Exactly solvable pieces for the spin-3/2 Heisenberg model on the doubly decorated simple cubic lattice, J = (1, 1)

Spins 3/2 sit on the infinite simple cubic lattice with two extra sites in a row on every bond. Its 3D cell has seven sites (A, B1 to B6), and B2(−1,0,0) is B2 shifted by (−1,0,0) cells. Each cell's nine bonds form two symmetry classes:
class 1, J₁ = 1: A–B1, A–B2, A–B3, A–B4, A–B5, A–B6 (making six-arm stars)
class 2, J₂ = 1: B1–B2(−1,0,0), B3–B5(0,0,1), B4–B6(0,−1,0) (making dimers)
H = Σ J Sᵢ·Sⱼ counts each bond once, with ħ = 1. Bound the ground-state energy per site, e.

Decimal bounds are rounded outwards (lower ones down, upper ones up). Gaps and percentages come from the printed numbers.

Let cₖ be the mean of ⟨S·S⟩ over class k. The classes have 6/7 and 3/7 bonds per site, so e = (6/7)c₁ + (3/7)c₂. An operator inequality on a small piece, averaged over its symmetry copies, constrains c₁ and c₂ in any state. Minimizing e under such constraints gives a lower bound. A piece's sites are numbered as listed, and a sum of spins shares its letter with its quantum number.

Single bonds allow −15/4 ≤ c₁, c₂ ≤ 9/4, so e ≥ −135/28, with the optimum c = (−15/4, −15/4).

Stars.
(a) On the two-arm star {B1, A, B2(−1,0,0)}, K = S₂+S₃ and T = S₁+K give S₁·K = (1/2)T(T+1) − (1/2)K(K+1) − 15/8, with minimum −6 at (K, T) = (3, 3/2) (next −9/2 at (2, 1/2), then −7/2 at (3, 5/2)). Its bonds 1–2 (class 1) and 1–3 (class 2) give c₁ + c₂ ≥ −6, which the last optimum's −15/2 violates.
(b) On the six-arm star {A, B1, B2, B3, B4, B5, B6}, K = S₂+…+S₇ and T = S₁+K give S₁·K = (1/2)T(T+1) − (1/2)K(K+1) − 15/8, with minimum −15 at (K, T) = (9, 15/2) (next −27/2 at (8, 13/2), then −12 at (7, 11/2)). Its six bonds of class 1 give 6c₁ ≥ −15, which the last optimum's −45/2 violates.
By (a) and (b), e = (3/7)(c₁ + c₂) + (1/14)(6c₁) ≥ −18/7 − 15/14 = −51/14, now at c = (−5/2, −7/2).

Trial states give upper bounds.
Put B1, B2, B3, B4, B5 and B6 down and A up, reversing with each step along the first, second or third axis. Then 6 of 6 and 3 of 3 bonds are antiparallel, so c = (−9/4, −9/4) and e ≤ −81/28 < −2.8928.
On each antiparallel bond, with i up and j down, now apply exp(−2iθ SˣᵢSʸⱼ), and write s = sin θ, u = cos θ. These gates commute, and a partner of spin S shortens a site's mean spin by u^(2S). Summing 2S over a site's partners gives m = 18 (A) and 6 (B1, B2, B3, B4, B5, B6). With g = uᵐ⁻¹, a gated bond's ⟨S·S⟩ is multiplied by gᵢgⱼ + s(gᵢ + gⱼ):
  c₁ = −(9/4)u²² − (9/4)su⁵ − (9/4)su¹⁷
  c₂ = −(9/4)u¹⁰ − (9/2)su⁵
At s = 0.11, c ≈ (−2.43125, −2.59729) and e ≤ −3.1970.

Each row keeps the pieces above it, except in the last column. Gaps run from the exact fractions above to the −3.1970 of the gated state, relative to its magnitude.
pieces added | inequalities kept for these pieces (the strongest for each left side) | e ≥ | gap | e ≥ from these and single bonds
single bonds | 4 | −4.8215 | 51% | −4.8215
stars | 2 | −3.6429 | 14% | −3.6429

So −3.6429 ≤ e ≤ −3.1970. The gated state leaves slack 0.9715 in (a) and 0.4125 in (b). Multiplied by 3/7 and 1/14, that is 93% and 7% of the gap of 0.4459. With e ≤ −3.1970, the inequalities above force −2.500 ≤ c₁ ≤ −1.854; c₂ ≤ −2.459. Separable pairs have c₂ ≥ −9/4, so there are entangled bonds in class 2.